Freezing one spin at a time: a lower bound for the dianion of p-xylylene in the Hubbard model

The neutral parent is C₈H₈, with the SMILES C=C1C=CC(=C)C=C1. Its eight carbons, numbered in that order, have one π orbital each, and the eight bonds are 1–2–3–4–5–6, 7–8, 2–8 and 5–7. The Hamiltonian is H = −t Σ hᵢⱼ + U Σ nᵢ↑nᵢ↓, where hᵢⱼ = Σσ (c†ᵢσ cⱼσ + h.c.) hops along a bond. Here t = 1 and U = 2, so energies are in units of t.

We bound E₀, the lowest energy of this finite lattice model with 10 π electrons, from below using only 8×8 matrices.

Bounds are rounded outwards (lower ones down, upper ones up, after a tiny safety margin that can shift even round values), unless marked “about”. Gaps and percentages come from the printed numbers.

The Hückel levels are ±2.170, ±1.481, ±1 and ±0.311, so 10 free electrons close a shell below a gap of 0.689. Minimizing the one-body part and the interaction separately gives about −5.30. From above, the best determinant found gives −2.887 and a Lanczos vector of spin 0 over 3136 determinants gives E₀ ≤ −3.314, a correlation energy of 0.427.

Every multiplet has a state with five electrons of each spin. Write H = H↑ + H↓, where H↑ has the up spins' one-body terms and half of the interaction. The down electrons don't move in H↑ (a Falicov–Kimball model), so its minimum is found by freezing them on five atoms, raising those by 1, and filling the lowest five levels. H↓ has the same minimum. There are 56 patterns, in 17 symmetry classes, and all were bounded in interval arithmetic in <0.01 s. These are the lowest eight and the highest two. A bond is cut if just one of its ends holds a frozen electron.

frozen on | equivalent patterns | bonds cut | moving electrons there | energy ≥
{2, 3, 4, 5, 7} | 4 | 4 | 2.45 | −2.0584
{2, 3, 4, 7, 8} | 2 | 3 | 2.51 | −2.0001
{1, 2, 4, 5, 7} | 2 | 5 | 2.56 | −1.8749
{1, 2, 3, 4, 5} | 4 | 3 | 2.58 | −1.8456
{1, 2, 3, 4, 7} | 4 | 4 | 2.61 | −1.8268
{1, 2, 3, 5, 7} | 4 | 5 | 2.63 | −1.8244
{2, 4, 5, 6, 7} | 2 | 5 | 2.66 | −1.8150
{1, 3, 4, 5, 7} | 4 | 4 | 2.68 | −1.7813
{1, 4, 5, 6, 7} | 2 | 3 | 2.89 | −1.5338
{1, 3, 4, 6, 7} | 4 | 6 | 2.92 | −1.5070

With {2, 3, 4, 5, 7} frozen, the filled levels are −1.485, −0.895, −0.363, 0 and 0.684, and the next is 1.770. Before rounding, the filled levels add up to the table's first energy, so E₀ ≥ 2×(−2.0584) = −4.1168. That closes 60% of the distance from −5.30 to the upper bound and leaves 188% of the correlation energy.

Nothing yet makes the frozen and the moving electrons share one density, as the two spins do at Sᶻ = 0 in any multiplet. Adding Σ wᵢ(nᵢ↑ − nᵢ↓) to H↑ and subtracting it from H↓ leaves H unchanged, and keeps the halves mirror images. A moving electron now pays wᵢ and a frozen one −wᵢ. The table gives mean densities per spin and atom for the pattern above, each rounded on its own, and tuned values of w, with w₁ = 0.

equivalent atoms | frozen | moving | trial state | w
1, 6 | 0 | 0.91 | 0.75 | 0
2, 5 | 1 | 0.47 | 0.58 | −0.21
3, 4, 7, 8 | 3/4 | 0.56 | 0.59 | −0.17

lowest patterns now | bonds cut | filled levels' sum ≥ | Σw over the pattern | energy ≥
{1, 2, 3, 4, 7} | 4 | −2.4473 | −0.72 | −1.7273
{1, 2, 3, 4, 6} | 3 | −2.2764 | −0.55 | −1.7264
{1, 2, 4, 5, 7} | 5 | −2.4855 | −0.76 | −1.7255
{1, 2, 3, 5, 6} | 4 | −2.3033 | −0.59 | −1.7133
{2, 3, 4, 5, 7} | 4 | −2.6391 | −0.93 | −1.7091
{1, 2, 3, 4, 5} | 3 | −2.4661 | −0.76 | −1.7061

So E₀ ≥ 2×(−1.7273) = −3.4546, and the gap shrinks by 82%, to 33% of the correlation energy. For other U and electron numbers N the same steps give:

U | N | a lowest pattern at w = 0 | bonds cut | E₀ ≥ | with tuned w | E₀ ≤ (determinant)
−4 | 10 | {1, 2, 4, 6, 7} | 7 | −24.837 | −24.678 | −23.335
0.5 | 10 | {2, 3, 4, 5, 7} | 4 | −7.945 | −7.724 | −7.686
4 | 10 | {2, 3, 4, 5, 7} | 4 | 0.594 | 1.375 | 2.865
8 | 10 | {2, 3, 4, 5, 7} | 4 | 9.329 | 10.045 | 12.020
16 | 10 | {2, 3, 4, 5, 7} | 4 | 25.872 | 26.453 | 28.291
2 | 8 | {2, 4, 6, 7} | 8 | −6.995 | −6.995 | −6.098
2 | 12 | {1, 2, 3, 4, 5, 7} | 3 | 1.154 | 1.539 | 1.880